Lowest level of a nonomino with repulsive, free and hard walls

A B C ·
· D E ·
F G H I

In the union of these 9 unit squares, a particle has the energy ∫|∇ψ|² + ∮αψ², so that ∂ψ/∂n + αψ = 0 on the boundary. Here α = ∞ (hard, ψ = 0) along the top of I; α = 0 (free, or Neumann) along the left of F and the top of F; and α = 5 on every other wall. Bound the lowest eigenvalue λ, in the continuum. Then bound the probabilities of some well-occupied squares.

Bounds, including those on probabilities, are rounded outwards (lower ones down, upper ones up). Gaps and the probabilities' ranges come from the printed bounds.

Along a straight run of squares, the energy per unit probability is at least the lowest level of an interval with the same length and end coefficients.

direction | runs | length | α at the ends | level ≥
along x | ABC | 3 | 5, 5 | 0.856
along x | DE | 2 | 5, 5 | 1.726
along x | FGHI | 4 | 0, 5 | 0.139
along y | A | 1 | 5, 5 | 5.218
along y | BDG, CEH | 3 | 5, 5 | 0.856
along y | F | 1 | 0, 5 | 1.726
along y | I | 1 | 5, ∞ | 7.041

No square's two runs are cheaper than G's, so slicing gives λ ≥ 0.995.

From above, try a piecewise bilinear ψ with these corner values:

 0  2  3  1  ·
 0  4 18  5  ·
19 11 19  0  0
 4  5  3  2  0

Summed over A to I, ∫|∇ψ|² = (64 + 940 + 1000 + 858 + 1596 + 816 + 880 + 1218 + 16)/6 = 3694/3 and ∫ψ² = (112 + 2068 + 2110 + 6504 + 4758 + 3810 + 3664 + 1824 + 16)/36 = 12433/18. The integral of ψ² is 422/3 where α = 5. So λ ≤ 34824/12433 ≤ 2.801.

Hersch's method gives each shared edge its own number p, and adds p∫ψ² over that edge to the energy on one side and −p∫ψ² on the other, which changes nothing in total. Each square then separates into intervals with these Robin coefficients at their ends (α at walls), and λ is at least the lowest square's level. The table gives each interval's two coefficients and its ground state, with rounded constants and coordinates measured within the square, and adds up the exact levels, each rounded down.

square | x ends: ground state | y ends: ground state | level ≥
A | (5, −1.8): sinh(1.75x + 0.37) | (5, 5): sin(2.28y + 0.43) | −3.057 + 5.218 = 2.161
B | (1.8, 0): cos(1.04(1−x)) | (−0.4, 5): sin(0.992(1−y) + 0.20) | 1.091 + 0.983 = 2.074
C | (0, 5): cos(1.31x) | (−0.7, 5): sin(0.570(1−y) + 0.11) | 1.726 + 0.324 = 2.050
D | (5, 0.3): sin(1.48x + 0.29) | (−0.4, 0.4): exp(−0.4y) | 2.197 − 0.160 = 2.037
E | (−0.3, 5): sin(1.09(1−x) + 0.21) | (0.3, 0.7): cos(0.945y − 0.31) | 1.182 + 0.892 = 2.074
F | (0, 0.4): cos(0.593x) | (5, 0): cos(1.31(1−y)) | 0.351 + 1.726 = 2.077
G | (−0.4, 0.2): cosh(0.547(1−x) + 0.38) | (5, 0.4): sin(1.53y + 0.30) | −0.300 + 2.339 = 2.039
H | (−0.2, 2.2): sin(0.955(1−x) + 0.41) | (5, −0.3): sin(1.09y + 0.21) | 0.911 + 1.182 = 2.093
I | (−2.2, 5): sinh(2.18(1−x) + 0.47) | (5, ∞): sin(2.65(1−y)) | −4.744 + 7.041 = 2.297

Hence λ ≥ 2.037, set by D. Subdividing tightens this. Each row below uses the optimal p on its grid for the lower bound, and Rayleigh–Ritz with piecewise biquadratic functions for the upper one. Graded parts grow as 1:3:5:… from both ends.

parts per side | numbers p | functions | lower | upper | gap/upper | time
1 | 10 | 50 | 2.066 | 2.258 | 8.5% | 5 ms
2 equal | 56 | 172 | 2.120 | 2.222 | 4.6% | 10 ms
4 graded | 256 | 632 | 2.165 | 2.201 | 1.6% | 20 ms
8 graded | 1088 | 2416 | 2.182 | 2.195 | 0.59% | 70 ms
16 graded | 4480 | 9440 | 2.1890 | 2.1933 | 0.20% | 0.4 s

Add a potential ±v where the ground state has probability P. As a trial state it gives λ(±v) ≤ λ ± vP, so with λ ≤ 2.1933, Hersch's lower bounds on λ(+v) and λ(−v) confine P.

place | v | λ(+v) ≥ | λ(−v) ≥ | proved range of P | best trial state
F | 0.2 | 2.2345 | 2.1250 | 20.6% to 34.2% | 27.2%
D | 0.5 | 2.2783 | 2.0817 | 17.0% to 22.4% | 19.7%
G | 0.5 | 2.2702 | 2.0935 | 15.3% to 20.0% | 17.6%
E | 0.5 | 2.2545 | 2.1052 | 12.2% to 17.7% | 14.8%